Barta's bound for the XXZ model on a ring of 9 with third-neighbour bonds

For 9 spins 1/2, H = Σ (−SᵢˣSⱼˣ − SᵢʸSⱼʸ − 0.5 SᵢᶻSⱼᶻ) over 18 bonds: the path 1–2–…–9, 1–4, 1–7, 1–9, 2–5, 2–8, 3–6, 3–9, 4–7, 5–8, 6–9. Bound the lowest energy E with total Sᶻ = 1/2, and the step from E to the lowest energy with Sᶻ = 3/2.

Bounds are rounded outwards (lower ones down, upper ones up) unless marked “about”, and the stars' minima are rounded down. Errors and the step's range come from the printed bounds.

Every exchange element is −1/2, though the graph has odd loops, so E ≥ min Hψ/ψ for any ψ > 0 on the 126 configurations with 4 spins down. If a counts antiparallel bonds, ψ = 1 has Hψ/ψ = −2.25 − 0.25a. As a is at most 14 and averages 18×2×4×5/(9×8) = 10, −5.75 ≤ E ≤ −4.750.

Take ψ = tᵃ with t = 1.04. Exchanging an antiparallel bond's spins adds −½t^(the change in a) to the diagonal energy. The worst configuration at each a:
a | configurations | down spins of the worst | Hψ/ψ
14 | 9 | {1,3,5,7} | 1.25 − ½(2 + 4t⁻² + 6t⁻⁴ + 2t⁻⁶) ≥ −4.954
12 | 18 | {1,2,4,6} | 0.75 − ½(2t² + 1 + 6t⁻² + 3t⁻⁴) ≥ −4.888
10 | 63 | {1,2,5,6} | 0.25 − ½(4t² + 6) ≥ −4.914
8 | 36 | {1,2,3,4} | −0.25 − ½(2t⁴ + 6t²) ≥ −4.665
So E ≥ −4.954. Raising t worsens the row a = 10, and lowering it a = 14. Numerically, those values of a hold 50% and 10% of the true state's weight.

For comparison, a star of d bonds with Sᶻ = m has its lowest level at −Δ/4 − ½√((d+1)²/4 + (Δ² − 1)m²) if |m| ≤ (d − 1)/2, where Δ = −0.5 is the zz coupling. Its polarized states, at Δd/4, lie higher. H is half the sum of the stars of 4 bonds around every site, with the minima 0.125 − ½√(2.5² − 0.75×0.5²), so E ≥ ½(−9×1.107) = −4.9815.

The eigenvector certifies −4.78898 ≤ E ≤ −4.78897. Barta's and Rayleigh's bounds, each optimized, with parameters counted after symmetry and errors relative to that upper end:
  tᵃ (1 parameter): −4.921 (2.8%) and −4.7875 (0.031%)
  a factor per bond and site (2 parameters): −4.851 (1.3%) and −4.78846 (0.011%)
  + pairs at distance 2 (3 parameters): −4.804 (0.31%) and −4.78893 (<0.001%)
Rayleigh's best t is about 1.052, and at its unrounded value Barta's bound is about −4.96.

With 3 spins down, such functions give [−4.549, −4.52893]. So by them alone the step lies between −4.549 + 4.78893 = 0.23993 and −4.52893 + 4.804 = 0.27507. That sector's eigenvector certifies [−4.52898, −4.52897], and the two eigenvectors narrow the difference to [0.25999, 0.26001].